Exactly solvable pieces for the mixed-spin (1, 1/2) Heisenberg model on a 3/8-depleted simple cubic lattice, J = (−1/3, 1/2, 1)

Spins 1 (A sites) and 1/2 (B, C and D sites) sit on an infinite simple cubic lattice with 3/8 of its sites removed. Its 3D cell has five sites (A, B1, B2, C, D), and B1(−1,0,0) is B1 shifted by (−1,0,0) cells. Each cell's ten bonds form three symmetry classes:
class 1, J₁ = −1/3: A–B1, A–B1(−1,0,0), A–B2, A–B2(−1,0,0) (making one-dimensional strands)
class 2, J₂ = 1/2: B1–C, B1–C(−1,0,0), B2–C(0,0,−1), B2–C(−1,0,−1) (making one-dimensional strands)
class 3, J₃ = 1: A–D, A–D(0,1,0) (making chains)
H = Σ J Sᵢ·Sⱼ counts each bond once, with ħ = 1. Bound the ground-state energy per site, e.

Decimal bounds are rounded outwards (lower ones down, upper ones up). Gaps and percentages come from the printed numbers.

Let cₖ be the mean of ⟨S·S⟩ over class k. The classes have 4/5, 4/5 and 2/5 bonds per site, so e = −(4/15)c₁ + (2/5)c₂ + (2/5)c₃. An operator inequality on a small piece, averaged over its symmetry copies, constrains c₁, c₂ and c₃ in any state. Minimizing e under such constraints gives a lower bound. A piece's sites are numbered as listed, and a sum of spins shares its letter with its quantum number.

Single bonds allow −1 ≤ c₁, c₃ ≤ 1/2 for spins 1/2 and 1 and −3/4 ≤ c₂ ≤ 1/4 for spins 1/2 and 1/2, so e ≥ −5/6, with the optimum c = (1/2, −3/4, −1).

Stars.
(a) On the two-arm star {D, A, A(0,−1,0)}, K = S₂+S₃ and T = S₁+K give S₁·K = (1/2)T(T+1) − (1/2)K(K+1) − 3/8, with minimum −3/2 at (K, T) = (2, 3/2) (next −1 at (1, 1/2), then 0 at (0, 1/2)). Its two bonds of class 3 give 2c₃ ≥ −3/2, which the last optimum's −2 violates.
(b) On the four-arm star {C, B1, B1(1,0,0), B2(0,0,1), B2(1,0,1)}, K = S₂+S₃+S₄+S₅ and T = S₁+K give S₁·K = (1/2)T(T+1) − (1/2)K(K+1) − 3/8, with minimum −3/2 at (K, T) = (2, 3/2) (next −1 at (1, 1/2), then 0 at (0, 1/2)). Its four bonds of class 2 give 4c₂ ≥ −3/2, which the last optimum's −3 violates.
By c₁ ≤ 1/2, (a) and (b), e = (4/15)(−c₁) + (1/5)(2c₃) + (1/10)(4c₂) ≥ −2/15 − 3/10 − 3/20 = −7/12, now at c = (1/2, −3/8, −3/4).

Complete multipartite pieces.
(c) On the square {B1, B2(0,0,1), C, C(−1,0,0)} (opposite corners first), K = S₁+S₂, L = S₃+S₄ and T = K+L give K·L = (1/2)T(T+1) − (1/2)L(L+1) − (1/2)K(K+1), with minimum −2 at (K, L, T) = (1, 1, 0) (next −1 at (1, 1, 1)). Its four bonds of class 2 give 4c₂ ≥ −2, which the last optimum's −3/2 satisfies.
They gain nothing, as c = (1/2, −3/8, −3/4) still satisfies all 3 inequalities kept for these pieces. The others are 4c₁ ≥ −3, from equal weights on the square {B1, B2, A, A(1,0,0)} (opposite corners first); and 2c₁ + 2c₂ ≥ −5/2, from equal weights on the square {B1, B1(−1,0,0), C(−1,0,0), A} (opposite corners first).

Trial states give upper bounds.
Put C and D down and A, B1 and B2 up in every cell. Then 0 of 4, 4 of 4 and 2 of 2 bonds are antiparallel, so c = (1/2, −1/4, −1/2) and e ≤ −13/30 < −0.4333.
On each antiparallel bond, with i up and j down, now apply exp(−2iθ SˣᵢSʸⱼ), and write s = sin θ, u = cos θ. These gates commute, and a partner of spin S shortens a site's mean spin by u^(2S). Summing 2S over a site's partners gives m = 2 (A, B1, B2) and 4 (C, D). With g = uᵐ⁻¹, a gated bond's ⟨S·S⟩ is multiplied by gᵢgⱼ + s(gᵢ + gⱼ), and any other's by u^(2S) for each partner that its ends don't share:
  c₁ = (1/2)u⁴
  c₂ = −(1/4)u⁴ − (1/4)su − (1/4)su³
  c₃ = −(1/2)u⁴ − (1/2)su − (1/2)su³
At s = 0.29, c ≈ (0.4194, −0.3427, −0.6853) and e ≤ −0.5230.

Each row keeps the pieces above it, except in the last column. Gaps run from the exact fractions above to the −0.5230 of the gated state, relative to its magnitude.
pieces added | inequalities kept for these pieces (the strongest for each left side) | e ≥ | gap | e ≥ from these and single bonds
single bonds | 6 | −0.8334 | 59% | −0.8334
stars | 10 | −0.5834 | 12% | −0.5834
complete multipartite pieces | 3 | −0.5834 | 12% | −0.7334
The last column also rests on:
  for complete multipartite pieces, e = (4/15)(−c₁) + (2/5)c₃ + (1/10)(4c₂) ≥ −2/15 − 2/5 − 1/5 = −11/15
Of the inequalities kept in all rows together, eight aren't printed above, as no bound in the table needs them.

So −0.5834 ≤ e ≤ −0.5230. The gated state leaves slack 0.0806 in c₁ ≤ 1/2, 0.1294 in (a) and 0.1292 in (b). Multiplied by 4/15, 1/5 and 1/10, that is 36%, 43% and 21% of the gap of 0.0604. With e ≤ −0.5230, single bonds and the lettered inequalities force c₁ ≥ 0.273; −0.375 ≤ c₂ ≤ −0.224; −0.750 ≤ c₃ ≤ −0.599. Separable pairs have c₃ ≥ −1/2, so there are entangled bonds in class 3.